The best order of 8 unequal ions on a ring

8 classical particles move on a circle of radius 1: 2 of kind A (charge q = 1), 2 of kind B (charge q = 2), 2 of kind C (charge q = 6) and 2 of kind D (charge q = 9). A pair at chord distance r adds qq′/r. Find the order in the ground state, and enclose its energy E₀.

Bounds, including the cost of other orders, are rounded outwards (lower ones down, upper ones up), and the closest rival's energy down and its slack up. Percentages come from the printed bounds.

Clusters first. Each pair is best off diametrically opposite, which gives AA 1 × 0.5, AB 4 × 1, AC 4 × 3, AD 4 × 4.5, BB 1 × 2, BC 4 × 6, BD 4 × 9, CC 1 × 18, CD 4 × 27, DD 1 × 40.5. So E₀ ≥ 263. The sum of a triple's three such pair energies has the minimum (certified as below) AAB 2.859 (×2), AAC 7.158 (×2), AAD 10.305 (×2), ABB 4.569 (×2), ABC 11.073 (×8), ABD 15.824 (×8), ACC 26.110 (×2), ACD 37.140 (×8), ADD 52.820 (×2), BBC 15.816 (×2), BBD 22.265 (×2), BCC 33.750 (×2), BCD 46.755 (×8), BDD 64.564 (×2), CCD 82.851 (×2), CDD 108.713 (×2). Each pair lies in 6 triples, and dividing the total by 6 gives E₀ ≥ 291.64. The 70 clusters of 4, divided by 15, give 314.95. The 56 clusters of 5, divided by 20, give 335.40.

In a fixed cyclic order a pair's angle θ stays between 0 and 2π, and with r = 2 sin(θ/2) its energy has a second derivative of at least (1/8)qq′. Under shifts δ with Σqδ = 0, the pairs' Taylor terms ½ × (1/8)qq′(δ − δ′)² add up to (9/4)Σqδ², as Σq = 36. So trial angles with net torques G (per radian) bound their whole order by E ≥ E_trial − Σ (1/9)G²/q. Take ACBDACBD at 0, 38.47, 82.53, 134.38, 180, 218.47, 262.53, 314.38 degrees. For each later particle, a row gives the distance, the pair energy and the torque on that particle, each calculated from the angles.
A₁ | 0.6589, 9.10626634, 13.0491 | 1.3191, 1.51620223, 0.864 | 1.8436, 4.88177691, 1.0266 | 2, 0.5, 0 | 1.8884, 3.17737606, −0.5543 | 1.5033, 1.33037606, −0.5837 | 0.7754, 11.60761686, −13.8
C₂ | 0.7502, 15.99607502, 19.766 | 1.4852, 36.35780627, 16.3942 | 1.8884, 3.17737606, 0.5543 | 2, 18, 0 | 1.854, 6.4725786, −1.3095 | 1.3394, 40.31571298, −22.3522
B₃ | 0.8744, 20.58581498, 21.1739 | 1.5033, 1.33037606, 0.5837 | 1.854, 6.4725786, 1.3095 | 2, 2, 0 | 1.7987, 10.00703714, −2.4323
D₄ | 0.7754, 11.60761686, 13.8 | 1.3394, 40.31571298, 22.3522 | 1.7987, 10.00703714, 2.4323 | 2, 40.5, 0
A₅ | 0.6589, 9.10626634, 13.0491 | 1.3191, 1.51620223, 0.864 | 1.8436, 4.88177691, 1.0266
C₆ | 0.7502, 15.99607502, 19.766 | 1.4852, 36.35780627, 16.3942
B₇ | 0.8744, 20.58581498, 21.1739
particle | G | slack
A₁ | −0.0017 | 3.21×10⁻⁷
C₂ | −0.0037 | 2.54×10⁻⁷
B₃ | −0.0048 | 1.28×10⁻⁶
D₄ | 0.0102 | 1.28×10⁻⁶
A₅ | −0.0017 | 3.21×10⁻⁷
C₆ | −0.0037 | 2.54×10⁻⁷
B₇ | −0.0048 | 1.28×10⁻⁶
D₈ | 0.0102 | 1.28×10⁻⁶
The rows' pair energies sum to 32.11961446 + 120.31954893 + 40.39580678 + 102.43036698 + 15.50424548 + 52.35388129 + 20.58581498. The minimum for ACBDACBD is therefore in [383.7092726, 383.7092789].

trial for ACBDACBD | lower | upper | gap/E₀
equal spacing | 365 | 386 | 5.5%
equilibrium rounded to 5° | 382.2 | 383.9 | 0.44%
equilibrium rounded to 1° | 383.26 | 383.75 | 0.13%
equilibrium rounded to 0.1° | 383.7077 | 383.7094 | 0.00044%
Measured from the final upper bound, the cluster bounds leave 31%, 24%, 18% and 13%.

The closest rival, ACBDBCAD, taken at 0, 38.48, 82.53, 134.36, 186.19, 230.24, 268.72, 314.36, has the torques −0.0001, −0.0014, 0.0024, 0, −0.0024, 0.0014, 0.0001, 0, so it can't go below its energy less its slack, 383.709782 − 0.000001 = 383.709781. Certifying all 171 orders (up to rotation and reflection) at their equilibria, in interval arithmetic, took 0.2 s. The table has the lowest 14 and the highest two.
rank | order | spacings, each to the nearest degree | E, at least
1 | ACBDACBD | 38, 44, 52, 46, 38, 44, 52, 46 | 383.7092781
2 | ACBDBCAD | 38, 44, 52, 52, 44, 38, 46, 46 | 383.709782
3 | ACADBCBD | 39, 39, 46, 52, 44, 44, 52, 46 | 383.71594
4 | ACACBDBD | 38, 37, 37, 44, 52, 53, 53, 46 | 383.834
5 | ACBCADBD | 38, 43, 43, 38, 46, 53, 53, 46 | 383.852
6 | ACBDADBC | 37, 44, 52, 47, 47, 52, 44, 37 | 383.925
7 | ACBCBDAD | 38, 43, 43, 44, 52, 47, 47, 46 | 383.947
8 | ABDBCCAD | 24, 51, 52, 44, 60, 39, 46, 44 | 383.984
9 | ABDACCBD | 24, 51, 46, 39, 60, 44, 52, 44 | 383.985
10 | ACCADBBD | 39, 60, 39, 46, 51, 29, 51, 46 | 383.999
11 | AADBCCBD | 20, 44, 52, 44, 60, 44, 52, 44 | 384.025
12 | ABCCADBD | 24, 43, 60, 39, 46, 53, 53, 43 | 384.148
13 | AACCBDBD | 19, 36, 60, 44, 52, 53, 53, 43 | 384.191
14 | ABDBDACC | 24, 50, 53, 53, 46, 39, 60, 36 | 384.215
170 | AABBCDDC | 17, 21, 27, 41, 70, 81, 69, 34 | 387.33
171 | AABCDDCB | 16, 21, 41, 70, 81, 70, 41, 21 | 387.56
The first equilibrium's energy is at most 383.7092782. So 383.7092781 ≤ E₀ ≤ 383.7092782, and the ground state is ACBDACBD. Any inequivalent order costs at least 0.00050 more, about 0.00013% of E₀.